Cutting a 12-site piece of the triangular lattice into fragments: lower bounds in the attractive Hubbard model

The sites, with one orbital each, lie on a triangular grid:

   1   2   3   4
 5       6       7
   8   9      10  11
                12

The 15 nearest-neighbour bonds are 1–2–3–4, 8–9, 10–11–12, 1–5, 2–6, 3–6, 4–7, 5–8, 6–9, 7–10, 7–11 and 10–12. The Hamiltonian is H = −t Σ hᵢⱼ + U Σ nᵢ↑nᵢ↓, where hᵢⱼ = Σσ (c†ᵢσ cⱼσ + h.c.) hops along a bond. Here t = 1 and U = −6, so energies are in units of t.

We bound E₀, the lowest energy of this finite lattice model with 11 electrons, using interacting pieces of at most five sites.

Bounds are rounded outwards (lower ones down, upper ones up). Gaps and percentages come from the printed numbers.

From above, the best determinant found gives −35.827 and a Lanczos vector of spin 1/2 over 731,808 determinants gives E₀ ≤ −37.728, with a hopping energy of −12.1. For a lower bound, put xᵢ = nᵢ − 1 and qᵢ = xᵢ²/2. Since Σxᵢ = −1, the on-site terms equal −6Σqᵢ + 3, and any multiple μ(Σxᵢ + 1) can be subtracted. If H is cut into pieces, E₀ is at least the sum of their lowest eigenvalues, each taken over all electron numbers N and spins S (Anderson's bound).

Start with the stars (a site and its neighbours). A piece that lies inside a larger one is dropped. Each term is shared equally among those of the 10 pieces that contain it. Here μ = 0, which leaves a constant of 3. Like pieces share a row.

piece | how many | N, S | energy ≥
−(1/2)h₁₂ − (1/3)(h₂₃ + h₂₆ + h₃₆) − 2q₁ − (3/2)(q₂ + q₃ + q₆) | 3 | 4, 0 | −4.146
−(1/2)(h₁₂ + h₁₅) − 2(q₁ + q₅) − (3/2)q₂ | 3 | 2, 0 or 4, 0 | −3.400
−(1/2)(h₁₅ + h₅₈) − 2(q₁ + q₅ + q₈) | 2 | 2, 0 or 4, 0 | −3.619
−(1/2)(h₄₇ + h₇,₁₀ + h₇,₁₁ + h₁₀,₁₁) − 2(q₄ + q₇) − 3(q₁₀ + q₁₁) | 1 | 4, 0 | −6.029
−(1/2)(h₇,₁₀ + h₇,₁₁ + h₁₀,₁₁) − (h₁₀,₁₂ + h₁₁,₁₂) − 2q₇ − 3(q₁₀ + q₁₁) − 6q₁₂ | 1 | 4, 0 | −8.711

So E₀ ≥ 3 − 3×4.146 − 3×3.400 − 2×3.619 − 6.029 − 8.711 = −41.616. The pieces' ground states disagree: ⟨h₂₃⟩ is 0.68 in {1, 2, 3, 6} but 1.26 in {2, 3, 6, 9} (the symmetry-averaged trial state has 0.76), and ⟨q₇⟩ is 0.389 in {4, 7, 10, 11} but 0.459 in {7, 10, 11, 12} (the trial state has 0.379). Moving a little of a term to the piece where it contributes the higher energy raises the sum.

The next table tunes the shares, then adds a free-electron piece that spans the whole graph (its minimum is −Σ|one-electron levels|), and then lets overlapping pieces trade terms Sᵢ·Sⱼ, xᵢxⱼ and longer hops that cancel in the sum. Each entry has its own tuned μ.

pieces | how many | sites in each | equal | tuned | free piece | trades | gap/hopping energy | seconds
bonds | 15 | 2 | −49.19 | −48.83 | −45.83 | −45.83 | 67% | 1.4
stars | 10 | 3–4 | −41.62 | −40.33 | −40.33 | −40.21 | 21% | 1.4
connected triples | 18 | 3 | −43.52 | −41.98 | −41.96 | −41.78 | 33% | 1.7
connected sets of four | 21 | 4 | −42.78 | −40.14 | −40.14 | −39.93 | 18% | 3.6
bonds with all their neighbours | 11 | 4–5 | −41.21 | −39.72 | −39.72 | −39.63 | 16% | 6.0

For the bonds with all their neighbours, the three steps remove 43%, 0% and 3% of the equal shares' gap.

Here is a whole certificate on the bonds with all their neighbours, with the shares from the column “tuned” rounded. Here μ = 0.15, which leaves a constant of 2.85. Six pieces are left with no terms. Copies are images under the symmetries of H. A piece's slack is its mean in the symmetry-averaged trial state less its bound.

piece | copies | N, S | energy ≥ | slack
−h₁₂ − 0.5h₁₅ − 0.45(h₂₃ + h₂₆) − 0.1h₃₆ − 5.65q₁ − 5.05q₂ − 0.5q₃ − 0.35q₅ − 0.4q₆ − 0.05(x₁ + x₂ + x₃ + x₅ + x₆) | 2 | 4, 0 | −7.131 | 0.388
−0.5(h₁₅ + h₈₉) − h₅₈ − 0.35(q₁ + q₉) − 5.65(q₅ + q₈) − 0.1(x₁ + x₅ + x₈ + x₉) | 1 | 6, 0 | −7.035 | 0.299
−0.45(h₂₃ + h₃₆) − 0.1h₂₆ − h₃₄ − 0.5h₄₇ − 0.55(q₂ + q₆) − 5q₃ − 6.15q₄ − 0.15q₇ − 0.05(x₂ + x₃ + x₄ + x₆ + x₇) | 1 | 4, 0 | −7.320 | 0.548
−0.5h₄₇ − (h₇,₁₀ + h₇,₁₁ + h₁₀,₁₁ + h₁₀,₁₂ + h₁₁,₁₂) + 0.15q₄ − 5.85q₇ − 6(q₁₀ + q₁₁ + q₁₂) − 0.1(x₄ + x₇) − 0.15(x₁₀ + x₁₁ + x₁₂) | 1 | 6, 0 | −14.021 | 0.436

So E₀ ≥ 2.85 − 2×7.131 − 7.035 − 7.320 − 14.021 = −39.788. The slacks of all copies add up to 2.059, which is this certificate's gap up to rounding, and 38% of that lies in the piece on {1, 2, 3, 5, 6} and its image. The best entry in the table of all the cuts gives −39.63 ≤ E₀ ≤ −37.728.